Magnetization curves of an Ising model on the maple-leaf lattice, with J₁, J₁′, J₁″ and J₂

The infinite maple-leaf lattice consists of the integer points (x, y) with x + 3y not divisible by 7, with metric R² = x² + xy + y². Each site has a spin σ = ±1, and H = Σ J σᵢσⱼ, counting each pair once, with couplings labelled by symmetry class.

class | R² | example | pairs per site
1 | 1 | (1,0) to (2,0) | 1
1′ | 1 | (1,0) to (0,1) | 1
1″ | 1 | (0,1) to (1,1) | 1/2
2 | 3 | (−1,0) to (0,1) | 1

Bound the least energy per site E₀ at each magnetization M from 0 to 1, for (J₁, J₁′, J₁″, J₂) = (20, 13, 4, 10), (20, 20, 5, 6), (6, 6, 4, 1), (5, 4, 5, 1) and (3, 3, 2, 1).

With spatial averages M = ⟨σ⟩ and C = ⟨σᵢσⱼ⟩, the energy per site is E = J₁C₁ + J₁′C₁′ + (1/2)J₁″C₁″ + J₂C₂. An inequality that holds in every state of a small cluster can be averaged over all the cluster's symmetry images. That makes it a linear constraint on these moments in any configuration, periodic or not. Below, a, b, c, … are the values on a cluster's sites, in order, and brackets give the classes of their pairs. Coexisting domains of two structures attain the chord between their points (M, E). Kanamori's method proves a chord to be E₀ by writing E minus the chord as a sum of nonnegative terms.

For (20, 13, 4, 10), E = 20C₁ + 13C₁′ + 2C₁″ + 10C₂. A search of periodic cells suggests these structures, with moments (M, C₁, C₁′, C₁″, C₂):
I: σ = +1 only where x − 4y ≡ 1, 2, 4, 10, 12, 13, 15, 20 mod 21 (18-site cell); (−1/9, −1/3, −1/3, −1/3, −1/3); E = −15
II: σ = −1 only where x − 4y ≡ 1, 3, 5, 9, 11, 13, 16, 19 mod 21 (18-site cell); (1/9, −1/3, −1/3, −1/3, −1/3); E = −15
III: σ = −1 only where 2x − y ≡ 1, 5, 9, 13 mod 14 (12-site cell); (1/3, −1/3, −1/3, 1/3, −1/3); E = −41/3
IV: σ = −1 only at (2,−2), (4,−2), (−2,−1), (0,−1), (2,0), (−2,1), (0,1), (3,1), (−1,3), (2,3), (4,3), (0,4), with periods (7,0), (0,7) (42-site cell); (3/7, −1/7, −1/7, −1/7, −1/7); E = −45/7
V: σ = +1 everywhere; (1, 1, 1, 1, 1); E = 45

On the equilateral triangle a (1,−1), b (−1,0), c (0,1) [all pairs in class 2], ⟨(a+b+c)²⟩ = 3 + 6C₂ ≥ 1, as the sum is odd, so L₁ = 1 + 3C₂ ≥ 0.
On the triangle a (1,0), b (−1,1), c (0,1) [ac, bc in class 1′; ab in 2], (a+b+c)² ≥ 1 gives L₂ = 1 + 2C₁′ + C₂ ≥ 0.
On (1,0), (0,1), (1,1) [ac in 1; ab in 1′; bc in 1″], (a+b+c)² ≥ 1 gives L₃ = 1 + C₁ + C₁′ + C₁″ ≥ 0.
On (1,0), (2,0), (1,1) [all pairs in class 1], (a+b+c)² ≥ 1 gives L₄ = 1 + 3C₁ ≥ 0.
Chord I–II is exact, as E + 15 = (3/2)L₁ + (11/2)L₂ + 2L₃ + 6L₄ ≥ 0.
On a (1,0), b (2,0), c (0,1), d (1,1), e (2,1), f (0,2), add these lines, whose means follow the arrows:
  −(a + b + c + d + e + f) → −6M
  ab + ad + bd + cf → 4C₁
  ac + de + df → 3C₁′
  be + cd → 2C₁″
  ef → C₂
Over 2⁶ states the least sum is −4, so L₅ = 4 − 6M + 4C₁ + 3C₁′ + 2C₁″ + C₂ ≥ 0.
Chord II–III is exact, as E − (6M − 47/3) = (4/3)L₁ + 5L₂ + (16/3)L₄ + L₅ ≥ 0.
On (−1,0), (0,1) [in class 2], L₆ = ⟨(1−a)(1−b)⟩ = 1 − 2M + C₂ ≥ 0.
On (1,0), (0,1) [in class 1′], L₇ = ⟨(1−a)(1−b)⟩ = 1 − 2M + C₁′ ≥ 0.
On (1,0), (2,0) [in class 1], L₈ = ⟨(1−a)(1−b)⟩ = 1 − 2M + C₁ ≥ 0.
Chord III–IV is exact, as E − (76M − 39) = L₅ + 9L₆ + 10L₇ + 16L₈ ≥ 0.
On (0,1), (1,1) [in class 1″], L₉ = ⟨(1−a)(1−b)⟩ = 1 − 2M + C₁″ ≥ 0.
Chord IV–V is exact, as E − (90M − 45) = 10L₆ + 13L₇ + 20L₈ + 2L₉ ≥ 0.

So in a field, with energy E − hM, M = 1/9 for 0 < h < 6, M = 1/3 for 6 < h < 76, M = 3/7 for 76 < h < 90 and M = 1 for h > 90. A linear program at fixed M also bounds E₀, starting from the range that the one-site moment leaves each term alone (Fréchet's inequalities). The table gives its bound at the M of II, III and IV as larger clusters are admitted, and the worst gap there, relative to the 56/3 by which III beats a random arrangement with the same M, which has E = 5.

M | 1/9 | 1/3 | 3/7 | gap
each term alone (Fréchet) | −35 | −15 | −45/7 | 107%
plus L on ≤ 3 sites | −15 | −15 | −45/7 | 7.1%
plus L on ≤ 6 sites | −15 | −41/3 | −45/7 | 0

For (20, 20, 5, 6), E = 20C₁ + 20C₁′ + (5/2)C₁″ + 6C₂. The candidates are:
VI: σ = −1 only where 2x − y ≡ 1, 2, 5, 6, 10, 11 mod 14 (12-site cell); (0, −1/3, −1, 1/3, 1); E = −119/6
VII: σ = −1 only where x − 4y ≡ 1, 3, 6, 9, 12, 15, 18, 20 mod 21 (18-site cell); (1/9, −1/3, −7/9, 1/9, 5/9); E = −335/18
VIII: σ = −1 only where 3x − 5y ≡ 1, 2, 5, 6, 12, 16, 18, 20, 22, 27, 29, 31, 33, 37 mod 42 (36-site cell); (2/9, −1/3, −5/9, 1/9, 1/9); E = −101/6
III: M = 1/3, E = −29/2
IV: M = 3/7, E = −97/14
V: M = 1, E = 97/2

Chord VI–VII is exact, as E − (11M − 119/6) = 6L₂ + (5/2)L₃ + (35/6)L₄ + (11/2)L₇ ≥ 0.
On a (1,0), b (2,0), c (0,1), d (1,1), e (2,1), f (0,2), g (2,2), k (0,3), l (1,3), add:
  −(b + e + g + k + l) − 2(a + c + f) − 3d → −14M
  2(ab + ad + cf) + bd → 7C₁
  3ac + 2(df + fk) + de + eg + gl + kl → 11C₁′
  2cd + be → 3C₁″
  dk + fl → 2C₂
  bc − ae → 0, in a further class 2′, with R² = 3
  ck − bf → 0, in a further class 3, with R² = 4
  bg − ce → 0, in a further class 3′, with R² = 4
Over 2⁹ states the least sum is −11, so L₁₀ = 11 − 14M + 7C₁ + 11C₁′ + 3C₁″ + 2C₂ ≥ 0.
Chord VII–VIII is exact, as E − (16M − 367/18) = (13/3)L₂ + (85/18)L₄ + (13/6)L₇ + (5/6)L₁₀ ≥ 0.
Chord VIII–III is exact, as E − (21M − 43/2) = (19/4)L₂ + 5L₄ + (5/4)L₅ + (27/4)L₇ ≥ 0.
Chord III–IV is exact, as E − ((159/2)M − 41) = (5/4)L₅ + (19/4)L₆ + (65/4)L₇ + 15L₈ ≥ 0.
Chord IV–V is exact, as E − (97M − 97/2) = 6L₆ + 20L₇ + 20L₈ + (5/2)L₉ ≥ 0.
So M = 0 for 0 < h < 11, M = 1/9 for 11 < h < 16, M = 2/9 for 16 < h < 21, M = 1/3 for 21 < h < 159/2, M = 3/7 for 159/2 < h < 97 and M = 1 for h > 97. At M = 1/3 the linear program's bound, with Fréchet's inequalities always kept, drops from −29/2 to −271/18 without L₅. No other single L matters there.

For (6, 6, 4, 1), E = 6C₁ + 6C₁′ + 2C₁″ + C₂. The candidates are:
VI: M = 0, E = −19/3
VII: M = 1/9, E = −53/9
IX: σ = −1 only where x − 4y ≡ 1, 3, 4, 10, 11, 13, 17, 20, 23, 26, 29, 32 mod 35 (30-site cell); (1/5, −1/3, −3/5, −1/15, 7/15); E = −79/15
III: M = 1/3, E = −11/3
IV: M = 3/7, E = −15/7
V: M = 1, E = 15

Chord VI–VII is exact, as E − (4M − 19/3) = L₂ + 2L₃ + (4/3)L₄ + 2L₇ ≥ 0.
Chord VII–IX is exact, as E − (7M − 20/3) = (1/2)L₃ + (2/3)L₄ + (1/2)L₁₀ ≥ 0.
Chord IX–III is exact, as E − (12M − 23/3) = (2/3)L₄ + L₅ + 3L₇ ≥ 0.
Chord III–IV is exact, as E − (16M − 9) = L₅ + 3L₇ + 2L₈ ≥ 0.
Chord IV–V is exact, as E − (30M − 15) = L₆ + 6L₇ + 6L₈ + 2L₉ ≥ 0.
So M = 0 for 0 < h < 4, M = 1/9 for 4 < h < 7, M = 1/5 for 7 < h < 12, M = 1/3 for 12 < h < 16, M = 3/7 for 16 < h < 30 and M = 1 for h > 30. At M = 0 the linear program's bound drops from −19/3 to −20/3 without L₂, −275/39 without L₃ and −8 without L₄. No other single L matters there.

For (5, 4, 5, 1), E = 5C₁ + 4C₁′ + (5/2)C₁″ + C₂. The candidates are:
I: M = −1/9, E = −25/6
II: M = 1/9, E = −25/6
IX: M = 1/5, E = −113/30
X: σ = −1 only where x − y ≡ 0 mod 3 (18-site cell); (1/3, −1/3, −1/3, −1/3, 1); E = −17/6
IV: M = 3/7, E = −25/14
V: M = 1, E = 25/2

Chord I–II is exact, as E + 25/6 = (1/12)L₁ + (3/4)L₂ + (5/2)L₃ + (5/6)L₄ ≥ 0.
On a cluster of 18 sites, optimized weights (not listed), checked on all 2¹⁸ states, give L₁₁ = 17 − 18M + 14C₁ + 17C₁′ + 6C₁″ + 4C₂ ≥ 0.
Chord II–IX is not proved: E − ((9/2)M − 85/18) = (5/24)L₂ + L₃ + (11/36)L₄ + (5/8)L₅ + (1/24)L₁₁ ≥ 0 falls 1/18 short, at moments (4/27, −1/3, −5/9, −1/9, 1/9) for which no structure was found.
Chord IX–X is exact, as E − (7M − 31/6) = (1/2)L₃ + (1/6)L₄ + L₅ + (1/2)L₇ ≥ 0.
Chord X–IV is exact, as E − (11M − 13/2) = L₅ + L₇ + L₈ + (1/2)L₉ ≥ 0.
Chord IV–V is exact, as E − (25M − 25/2) = L₆ + 4L₇ + 5L₈ + (5/2)L₉ ≥ 0.
So M = 1/3 for 7 < h < 11, M = 3/7 for 11 < h < 25 and M = 1 for h > 25. This leaves out the structures next to an unproved chord. At M = 1/9 the linear program's bound drops from −25/6 to −179/42 without L₂, −1075/234 without L₃ and −565/126 without L₄. No other single L matters there.

For (3, 3, 2, 1), E = 3C₁ + 3C₁′ + C₁″ + C₂. The candidates are:
I: M = −1/9, E = −8/3
XI: σ = −1 only at (1,−3), (3,−3), (0,−2), (3,−2), (1,−1), (4,−1), (5,−1), (−2,0), (−1,0), (2,0), (6,0), (0,1), (3,1), (5,1), (−3,2), (−2,2), (0,2), (2,2), (1,3), (3,3), (4,3), (−2,4), (−1,4), (0,5), (1,5), (3,5), with periods (7,−7), (8,2) (60-site cell); (2/15, −1/3, −3/5, −1/15, 1/5); E = −8/3
VIII: M = 2/9, E = −22/9
III: M = 1/3, E = −2
IV: M = 3/7, E = −8/7
V: M = 1, E = 8

Chord I–XI is exact, as E + 8/3 = L₂ + L₃ + (2/3)L₄ ≥ 0.
Chord XI–VIII is not proved: E − ((5/2)M − 82/27) = (37/72)L₂ + (1/6)L₃ + (37/108)L₄ + (5/24)L₅ + (5/72)L₁₁ ≥ 0 falls 1/27 short, at moments (4/27, −1/3, −5/9, −1/9, 1/9) for which no structure was found.
Chord VIII–III is exact, as E − (4M − 10/3) = (1/2)L₂ + (1/3)L₄ + (1/2)L₅ + (1/2)L₇ ≥ 0.
Chord III–IV is exact, as E − (9M − 5) = (1/2)L₅ + (1/2)L₆ + (3/2)L₇ + L₈ ≥ 0.
Chord IV–V is exact, as E − (16M − 8) = L₆ + 3L₇ + 3L₈ + L₉ ≥ 0.
So M = 1/3 for 4 < h < 9, M = 3/7 for 9 < h < 16 and M = 1 for h > 16. This leaves out the structures next to an unproved chord. At M = 1/3 the linear program's bound drops from −2 to −20/9 without L₅. No other single L matters there.

The searches whose results were kept took 1 s.